Onsager's bound for 24 fermions with eight internal states around a charge 24

In atomic units and in the continuum, 24 fermions of unit mass, each with eight internal states, around a fixed charge 24 have H = Σ (pᵢ²/2 − 24/rᵢ) + Σ 1/rᵢⱼ, with 276 pairs. Bound the lowest energy E.

Final and intermediate bounds are rounded outwards (lower ones down, upper ones up), with their coefficients rounded in the safe direction. Gaps and percentages come from the printed numbers.

1. Bare shells. The repulsion is positive and can be dropped. The levels −288/n², with 8n² places each, fill as 8, 16, so E ≥ −288·(8 + 16/4) = −3456.

2. Screened shells. Let v = δ/(e^(δr) − 1). Lowering the centrifugal 1/r² to v² + δv makes −24v solvable (Eckart), with levels −(24/n − nδ/2)²/2 for all ℓ < n. Once n²δ ≥ 48 a level counts as 0, which is higher. Their filled sum is at least
S = −4(24 − δ/2)² − 8(12 − δ)² = −3456 + 288δ − 9δ².
A cloud with potential Q(1/r − v) turns p²/2 − 24/r into Q/24 of the screened operator plus 1 − Q/24 of the bare one, and each is filled separately.

3. One kernel for everything. The kernel w = 1/r − v has a positive Fourier transform (Mathieu's inequality), and w(0) = δ/2. So the w-energy of 24 unit charges and a central −Q, self-energies included, isn't negative: Σ 1/rᵢⱼ ≥ QΣ w(rᵢ) − (24 + Q²)δ/4. Here and below, the rows show the best Q from a scan of integers, and a few others.
Q = 12: E ≥ (1/2)S − (1/2)·3456 − (24/4 + 144/4)δ ≥ −3456 + 102δ − 4.5δ², at least −2879 for δ = 11.
Q = 16: E ≥ (2/3)S − (1/3)·3456 − (24/4 + 256/4)δ ≥ −3456 + 122δ − 6δ², at least −2836 for δ = 10.
Q = 24: E ≥ S − (24/4 + 576/4)δ ≥ −3456 + 138δ − 9δ², at least −2928 for δ = 7.7.

4. Onsager's inequality. The kernel (1 − e^(−μr))/r < 1/r is positive definite, and completing its square about a potential u(r)/r with u(0) = 0 gives Σ 1/rᵢⱼ ≥ Σ u(rᵢ)/rᵢ − ½∫(u′² + u″²/μ²)dr − 12μ. For u = Q(1 − rv) the integral term is Q²(δ + δ³/(5μ²))(15 − π²)/36, and (15 − π²)/36 < 1/7. The best μ/δ is near (Q²/210)^(1/3).
Q = 12, μ = 0.88δ: E ≥ (1/2)S − (1/2)·3456 − (144/7 + 144/(35·0.88²) + 24·0.88/2)δ ≥ −3456 + 107.5δ − 4.5δ², at least −2814 for δ = 12.
Q = 18, μ = 1.2δ: E ≥ (3/4)S − (1/4)·3456 − (324/7 + 324/(35·1.2²) + 24·1.2/2)δ ≥ −3456 + 148.8δ − 6.75δ², at least −2636 for δ = 11.
Q = 24, μ = 1.4δ: E ≥ S − (576/7 + 576/(35·1.4²) + 24·1.4/2)δ ≥ −3456 + 180.5δ − 9δ², at least −2551 for δ = 10.

5. A trial state. For this bound, take the filling 1s⁸ 2p¹⁶, which needn't be the atom's own. Average over determinants and drop exchange. By Newton's theorem each pair repels by at most ⟨1/r⟩ of its later member, so each subshell sees a point charge Z* and can be hydrogenic. Within a nodeless one there is a further factor 1 − C(4n, 2n)/16ⁿ, at most 5/8 for 1s and 0.73 for 2p.
1s⁸: Z* = 24 − 3.5·5/8 = 21.8125, energy −8·21.8125²/2 ≤ −1903
2p¹⁶: Z* = 24 − 8 − 7.5·0.73 = 10.525, energy −16·10.525²/8 ≤ −221
The sum gives E ≤ −2124.

Result: −2551 ≤ E ≤ −2124. Relative to the trial state's total binding, 2124, the gaps are 62.7% (no repulsion), 33.5% (Onsager, one kernel) and 20.1% (Onsager). Screening with Q = 24 closes 67.9% of the first gap.

Uncertified slack: at Q = 24 and δ = 10 the true one-particle levels are 1s⁸ −180.5, 2s⁸ −2.0, with 8 left near zero. They sum to about −1460, against S ≈ −1476, so step 2 loses 16. A numerical mean field with exchange gives −2179, which is 55 below the trial bound. That leaves 356 of the gap 427 to Onsager's step and that estimate's own error.

Second case. 24 fermions of unit mass, each with eight internal states, around a fixed charge 27 have H = Σ (pᵢ²/2 − 27/rᵢ) + Σ 1/rᵢⱼ, with 276 pairs.

1. Bare shells. The levels −729/(2n²), with 8n² places each, fill as 8, 16, so E ≥ −(729/2)·(8 + 16/4) = −4374.

2. Screened shells. Their filled sum is at least
S = −4(27 − δ/2)² − 8(27/2 − δ)² = −4374 + 324δ − 9δ².

3. Onsager's inequality. The kernel (1 − e^(−μr))/r < 1/r is positive definite, and completing its square about a potential u(r)/r with u(0) = 0 gives Σ 1/rᵢⱼ ≥ Σ u(rᵢ)/rᵢ − ½∫(u′² + u″²/μ²)dr − 12μ. The best μ/δ is near (Q²/210)^(1/3).
Q = 12, μ = 0.88δ: E ≥ (4/9)S − (5/9)·4374 − (144/7 + 144/(35·0.88²) + 24·0.88/2)δ ≥ −4374 + 107.5δ − 4δ², at least −3653 for δ = 13.
Q = 18, μ = 1.2δ: E ≥ (2/3)S − (1/3)·4374 − (324/7 + 324/(35·1.2²) + 24·1.2/2)δ ≥ −4374 + 148.8δ − 6δ², at least −3453 for δ = 12.
Q = 24, μ = 1.4δ: E ≥ (8/9)S − (1/9)·4374 − (576/7 + 576/(35·1.4²) + 24·1.4/2)δ ≥ −4374 + 180.5δ − 8δ², at least −3357 for δ = 11.
Q = 27, μ = 1.5δ: E ≥ S − (729/7 + 729/(35·1.5²) + 24·1.5/2)δ ≥ −4374 + 192.6δ − 9δ², at least −3345 for δ = 11.

4. A trial state.
1s⁸: Z* = 27 − 3.5·5/8 = 24.8125, energy −8·24.8125²/2 ≤ −2462
2p¹⁶: Z* = 27 − 8 − 7.5·0.73 = 13.525, energy −16·13.525²/8 ≤ −365
The sum gives E ≤ −2827.

Result: −3345 ≤ E ≤ −2827. Relative to the trial state's total binding, 2827, the gaps are 54.7% (no repulsion) and 18.3% (Onsager). Screening with Q = 27 closes 66.5% of the first gap.

Uncertified slack: at Q = 27 and δ = 11 the true one-particle levels are 1s⁸ −231.1, 2s⁸ −3.1, with 8 left near zero. They sum to about −1874, against S ≈ −1899, so step 2 loses 25. A numerical mean field with exchange gives −2897, which is 70 below the trial bound. That leaves 423 of the gap 518 to Onsager's step and that estimate's own error.